7 to 400 bosons with a soft-core well in one dimension

N identical bosons move in the one-dimensional continuum at zero total momentum, with H = Σpᵢ²/2m + Σv(rᵢⱼ) and
v(r) = 9 exp(−(r/0.65)²) − 6 exp(−r²).
Units are ħ = m = 1. Bound ε, the ground-state energy divided by the number of pairs N(N − 1)/2, for N = 7, 16, 40 and 400.

Bounds are rounded outwards (lower ones down, upper ones up), as are the terms that add up to them. Percentages come from the printed numbers.

H is the sum over pairs of h = ap² + v with a = 2/N, so ε is at least h's lowest level (Hall–Post). Averaging over triples or quadruples instead needs the ground state of three or four bosons with ħ²/m = 3a/2 or 2a, which Temple's inequality can enclose. A real state also has a structure factor S(q) = 1 + (N − 1)⟨exp(iq·r)⟩ ≥ 0, which the pair problem ignores. Any φ with a positive Fourier transform makes use of it: Σφ(rᵢⱼ) ≥ −Nφ(0)/2, so ε is at least the lowest level of h − φ, less φ(0)/(N − 1). For φ = Σc exp(−(r/b)²) the condition is Σcb exp(−b²q²/4) > 0, which is checked for all q. Where S is negative, φ is fitted with up to two, four and six Gaussians, and a fit is shown only if it closes a further 1% of the gap. From above, a Gaussian in which r has variance s gives ε ≤ a/4s + 9/√(1 + 2s/0.65²) − 6/√(1 + 2s), and a Hartree state puts every particle in one even orbital of freer shape.

N = 7. At a ≈ 0.2857, ε ≥ −0.4030. Three bosons could give at most −0.7367/3, but no gain was certified. Four bosons could give at most −1.0469/6, but no gain was certified. The lowest level of h has S(2.26) ≈ −1.93, which no real state can have. With φ = 2.81 exp(−(r/0.89)²) − 2.08 exp(−(r/1.2)²), ε ≥ −0.2626 − 0.73/6 ≥ −0.3843 (0.09 s). With φ = 7.76 exp(−(r/1.1)²) − 10.47 exp(−(r/1.5)²) + 4.16 exp(−(r/2.1)²) − 0.51 exp(−(r/3)²), ε ≥ −0.1499 − 0.94/6 ≥ −0.3066 (0.4 s). With six Gaussians, ε ≥ −0.1248 − 1.05/6 ≥ −0.2998 (0.7 s). At s = 23.5, ε ≤ 0.0031 − 0.0165 = −0.0134, and the Hartree state gives −0.0135.

N = 16. At a = 0.125, ε ≥ −0.6477. Three bosons could give at most −1.2264/3, but no gain was certified. Four bosons could give at most −1.7434/6, but no gain was certified. The lowest level of h has S(2.59) ≈ −8.84, which no real state can have. With φ = 7.45 exp(−(r/0.77)²) − 5.21 exp(−(r/1.1)²), ε ≥ −0.1518 − 2.24/15 ≥ −0.3012 (0.2 s). With φ = 5.71 exp(−(r/0.7)²) − 4.98 exp(−(r/1.4)²) + 1.49 exp(−(r/2)²), ε ≥ −0.0487 − 2.22/15 ≥ −0.1967 (0.6 s). At s = 19.5, ε ≤ 0.0017 − 0.0169 = −0.0152, and the Hartree state gives −0.0155.

N = 40. At a = 0.05, ε ≥ −0.8792. Three bosons could give at most −1.7462/3, but no gain was certified. Four bosons could give at most −2.5454/6, but no gain was certified. The lowest level of h has S(2.83) ≈ −29.3, which no real state can have. With φ = 9.85 exp(−(r/0.71)²) − 7.06 exp(−(r/0.99)²), ε ≥ −0.0955 − 2.79/39 ≥ −0.1671 (0.2 s). With φ = 7.61 exp(−(r/0.64)²) − 1.75 exp(−(r/0.92)²) − 4.03 exp(−(r/1.3)²) + 1.11 exp(−(r/1.8)²), ε ≥ −0.0356 − 2.94/39 ≥ −0.1110 (0.6 s). With six Gaussians, ε ≥ −0.0293 − 2.83/39 ≥ −0.1019 (0.9 s). At s = 17.8, ε ≤ 0.0008 − 0.0170 = −0.0162, and the Hartree state gives −0.0167.

N = 400. At a = 0.005, ε ≥ −1.2035. The lowest level of h has S(3.13) ≈ −368, which no real state can have. With φ = 11.41 exp(−(r/0.64)²) − 8.2 exp(−(r/0.89)²), ε ≥ −0.1148 − 3.21/399 ≥ −0.1229 (0.6 s). With φ = 5.95 exp(−(r/0.58)²) + 1.4 exp(−(r/0.83)²) − 5.26 exp(−(r/1.2)²) + 1.01 exp(−(r/1.7)²), ε ≥ −0.0500 − 3.1/399 ≥ −0.0578 (1.3 s). With six Gaussians, ε ≥ −0.0292 − 3.04/399 ≥ −0.0369 (2.0 s). At s = 16.9, ε ≤ 0.0001 − 0.0170 = −0.0169, and the Hartree state gives −0.0175.

Summary. The Hall–Post gap runs up to the Hartree bound, so it includes that state's own error. It is relative to the Hartree state's binding energy, and the next column gives the share of it that this step closes.
N | Hall–Post gap | φ | energy per particle
7 | 2885% | 26% | [−0.8994, −0.04050]
16 | 4079% | 71% | [−1.476, −0.1162]
40 | 5165% | 90% | [−1.988, −0.3256]
400 | 6777% | 98% | [−7.362, −3.491]